Three electrons in a box, in one dimension

Three electrons (ħ = m = 1) move in the continuum between hard walls at x = ±6. They have the softened Coulomb repulsion w(r) = 0.5/√(r² + 0.25). E is the lowest doublet, and E′ the lowest quartet.

Bounds, including those on w, one-electron levels and Onsager's cost, are rounded outwards (lower ones down, upper ones up). Gaps come from the printed numbers.

The lowest one-electron levels are:
orbital | free wavenumber | energy | certified at least
1 | (1/12)π | 0.034 | 0.034
2 | (1/6)π | 0.137 | 0.137
3 | (1/4)π | 0.308 | 0.308
4 | (1/3)π | 0.548 | 0.548
5 | (5/12)π | 0.857 | 0.856
Dropping w gives E ≥ 2 × 0.034 + 0.137 = 0.205, and w ≥ w(12) ≥ 0.041 for each of three pairs raises that to 0.328.

Onsager: w is positive definite, so the three electrons with countercharges 0.6, 0.7 and 0.6 at −3.5, 0 and 3.5 have energy ≥ 0, self-terms included. In place of their repulsion, v gains 0.6w(|x + 3.5|) + 0.7w(|x|) + 0.6w(|x − 3.5|), at a cost of ½(3 + 0.6² + 0.7² + 0.6²)w(0) + 0.84w(3.5) + 0.36w(7) ≤ 2.250. The new levels give E ≥ 2 × 0.569 + 0.642 − 2.250 = −0.470, worse than dropping w.

A preliminary trial state gives E ≤ 0.81. Bazley's inequality w ≥ P[P(w + c)⁻¹P]⁻¹P − c holds for any projection P and shift c > 0. If P keeps the orbital products with energy under the cutoff 0.81 + 3c, all others stay at or above 0.81, and a finite matrix gives the bound. Projected singly, the pairs in the orbitals (1,1,2), even or odd under exchange, would trade means for harmonic means:
pair | number | ⟨w⟩ | 1/⟨1/(w + 0.05)⟩ − 0.05
(1,1) even | 1 | 0.329 | 0.212
(1,2) odd | 1.5 | 0.261 − 0.130 ≈ 0.131 | 0.113
(1,2) even | 0.5 | 0.261 + 0.130 ≈ 0.391 | 0.267
First order is about 0.205 + 0.329 + 1.5 × 0.131 + 0.5 × 0.391 ≈ 0.926. The cutoff 0.96 keeps 15 doublets and gives 0.775. The best trial state's main configurations in the first eight orbitals have these uncertified weights.
orbitals | energy | in that matrix's lowest state | in the best trial state
(1,1,2) | 2 × 0.034 + 0.137 = 0.205 | 0.8244 | 0.7668
(1,2,3) | 0.034 + 0.137 + 0.308 = 0.479 | 0.1199 | 0.1283
(2,3,3) | 0.137 + 2 × 0.308 = 0.753 | 0.0215 | 0.0370
(1,1,4) | 2 × 0.034 + 0.548 = 0.616 | 0.0257 | 0.0360
(1,3,4) | 0.034 + 0.308 + 0.548 = 0.890 | 0.0077 | 0.0114
(1,2,5) | 0.034 + 0.137 + 0.856 = 1.027 | left out | 0.0067
(2,4,4) | 0.137 + 2 × 0.548 = 1.233 | left out | 0.0036
all others | – | 0.0008 | 0.0102

Rayleigh–Ritz gives upper bounds, and gaps are relative to w's effect, 0.595.
c | cutoff | states | lower | upper | gap | time
0.05 | 0.96 | 15 | 0.775 | 0.820 | 7.6% | 0.099 s
0.3 | 1.71 | 41 | 0.792 | 0.804 | 2.0% | 0.11 s
1 | 3.81 | 163 | 0.7988 | 0.8007 | 0.32% | 0.17 s
2 | 6.81 | 413 | 0.79982 | 0.80027 | 0.076% | 0.38 s
5 | 15.81 | 1559 | 0.800124 | 0.800159 | 0.0059% | 4.4 s
At the fixed cutoff 6.81, c = 0.1 gives 0.79838, c = 1 gives 0.79953, c = 2 gives 0.79982 and c = 2.2 gives only the omitted states' 6.81 − 3 × 2.2 = 0.21. Altogether 0.800124 ≤ E ≤ 0.800159.

The same method encloses the other state.
state | bound without w | main orbitals and weight | lower | upper | minus E
lowest quartet | 0.479 | (1,2,3), 96% | 0.8951973 | 0.8952007 | [0.0950383, 0.0950767]

Other repulsions give:
w | E | E′ − E
0.05/√(r² + 0.25) | [0.27624, 0.27625] | [0.24699, 0.24701]
0.125/√(r² + 0.25) | [0.37667, 0.37671] | [0.21084, 0.21089]
0.25/√(r² + 0.25) | [0.53078, 0.53106] | [0.16144, 0.16173]
0.75/√(r² + 0.25) | [1.03234, 1.03271] | [0.05723, 0.05762]